Free energy of a lattice gas with plaquette interactions

Each site of the infinite square lattice is empty (0) or occupied (1). Every 2×2 block has Boltzmann weight 1 with no particle, one particle, just an adjacent pair or just a diagonal pair; 2 with three particles; and is otherwise forbidden. Bound κ = lim Z^(1/N), where Z sums these weights on a rectangle of N sites with free boundaries. The free energy per site is −kT ln κ.

Bounds are rounded outwards (lower ones down, upper ones up). Gaps and percentages come from the printed numbers.

Let λₙ and μₙ be the growth factors of Z per row on an open strip and on a cylinder, with rows of n sites. Building Z column by column instead uses a matrix S that is symmetric, because the weights are mirror symmetric. Rayleigh's principle for S, with half of a strip as trial vector, gives κ^(n−m) ≥ λₙ/λₘ for odd m < n, and tr Sⁿ gives κⁿ ≤ μₙ for even n (Calkin–Wilf).

Each growth factor is the top eigenvalue of a transfer matrix T. Rows equivalent under spatial symmetry form one class, as do those joined by a slash, which continue alike. Entry (i, j) sums the weights of all rows of class j that can follow one of class i. Rows that are forbidden, or that nothing can follow, are left out.

Strip of 1, on 0, 1: T = [1 1; 1 1], so λ₁ = 2.
Strip of 2, on 00, 01, 11: T = [1 2 1; 1 2 2; 1 4 0] has the characteristic factor x² − 5x + 1, so λ₂ = (5 + √21)/2 ≈ 4.7913.
Cylinder of 2, joined both ways round, on 00, 01, 11: T = [1 2 1; 1 2 4; 1 8 0] has the characteristic factor x³ − 3x² − 33x + 18, so μ₂ ≈ 7.2235.
Strip of 3, on 000, 001, 010/101, 011, 111: T = [1 2 2 2 1; 1 2 2 3 2; 1 2 2 4 4; 1 3 4 4 0; 1 4 8 0 0] maps (29, 37, 49, 44, 49) to (338, 431, 573, 512, 569), so 569/49 ≤ λ₃ ≤ 573/49. Numerically, λ₃ ≈ 11.655.
Cylinder of 3, on 000, 001, 011, 111: T = [1 3 3 1; 1 3 5 4; 1 5 8 0; 1 12 0 0] maps (17, 28, 31, 27) to (221, 364, 405, 353), so 221/17 ≤ μ₃ ≤ 353/27. Numerically, μ₃ ≈ 13.038.
Strip of 4, on 0000, 0001, 0010, 0011, 0101, 0110, 0111, 1001, 1011, 1111: T = [1 2 2 2 2 1 2 1 2 1; 1 2 2 3 2 1 3 1 3 2; 1 2 2 3 2 2 6 1 3 4; 1 3 3 1 4 4 4 2 2 0; 1 2 2 4 2 2 8 1 4 8; 1 2 4 8 4 0 0 1 8 0; 1 3 6 4 8 0 0 2 8 0; 1 2 2 4 2 1 4 1 4 4; 1 3 3 2 4 4 8 2 4 0; 1 4 8 0 16 0 0 4 0 0] maps (14, 18, 24, 21, 32, 24, 29, 23, 28, 31) to (396, 505, 678, 603, 909, 689, 822, 645, 796, 882), so 645/23 ≤ λ₄ ≤ 603/21. Numerically, λ₄ ≈ 28.388.
Cylinder of 4, on 0000, 0001, 0011, 0101, 0111, 1111: T = [1 4 4 2 4 1; 1 4 6 2 9 4; 1 6 9 4 8 0; 1 4 8 2 16 16; 1 9 8 8 16 0; 1 16 0 32 0 0] maps (14, 25, 24, 51, 39, 55) to (523, 931, 896, 1912, 1463, 2046), so 2046/55 ≤ μ₄ ≤ 1463/39. Numerically, μ₄ ≈ 37.400.
Cylinder of 6, on 000000, 000001, 000011, 000101, 000111, 001001, 001011, 001111, 010101, 010111, 011011, 011111, 111111: T = [1 6 6 6 6 3 12 6 2 6 3 6 1; 1 6 8 6 11 3 16 14 2 11 5 17 4; 1 8 11 10 10 5 26 9 4 12 8 8 0; 1 6 10 6 17 3 20 28 2 17 8 44 16; 1 11 10 17 9 8 36 8 8 20 16 16 0; 1 6 10 6 16 3 20 24 2 16 9 40 16; 1 8 13 10 18 5 33 28 4 24 12 32 0; 1 14 9 28 8 12 56 16 16 32 0 0 0; 1 6 12 6 24 3 24 48 2 24 12 96 64; 1 11 12 17 20 8 48 32 8 48 16 64 0; 1 10 16 16 32 9 48 0 8 32 32 0 0; 1 17 8 44 16 20 64 0 32 64 0 0 0; 1 24 0 96 0 48 0 0 128 0 0 0 0] maps (8, 14, 14, 26, 21, 25, 25, 26, 53, 41, 26, 39, 51) to (1704, 2984, 2977, 5591, 4525, 5295, 5374, 5502, 11253, 8728, 5453, 8258, 10824), so 5453/26 ≤ μ₆ ≤ 4525/21. Numerically, μ₆ ≈ 212.94.

Each eigenvalue lies between a Rayleigh quotient and the largest ratio (Tv)ᵢ/vᵢ of a positive vector (Collatz–Wielandt), and what follows uses those enclosures unrounded, or the exact values. The table skips some odd n, takes the best m, and gives the least gap so far in ln κ over the estimated entropy, Δ ≈ 0.51 per site.
n | m | κ ≥ | κ ≤ | gap/Δ | time
2 | 1 | 2.3956 | 2.6877 | 23% | <0.01 s
3 | 1 | 2.4139 | – | 21% | <0.01 s
4 | 3 | 2.4357 | 2.4730 | 3.0% | <0.01 s
5 | 3 | 2.4360 | – | 3.0% | <0.01 s
6 | 5 | 2.4365 | 2.4437 | 0.58% | <0.01 s
8 | 7 | 2.4365 | 2.4383 | 0.14% | <0.01 s
10 | 9 | 2.43660 | 2.43703 | 0.035% | <0.01 s
12 | 9 | 2.43660 | 2.43673 | 0.010% | 0.03 s
14 | 11 | 2.436607 | 2.436641 | 0.0027% | 0.2 s
15 | 13 | 2.4366077 | – | 0.0027% | 0.2 s
16 | 13 | 2.4366077 | 2.4366176 | 0.00080% | 0.8 s

Parity matters here: μ₃^(1/3) = 2.354 is below κ. In ln κ, the row n = 4 lies 0.073% of Δ below the best lower bound and 2.9% above the best upper one, whereas the naive λ₄^(1/4) = 2.308 lies 11% below the lower.

Altogether 0.8906067 ≤ ln κ ≤ 0.8906109. Averaging each interaction independently, like Pauling, gives κ ≈ 2 × 19/16 = 2.3750, whose logarithm lies 5.0% of Δ below the lower bound.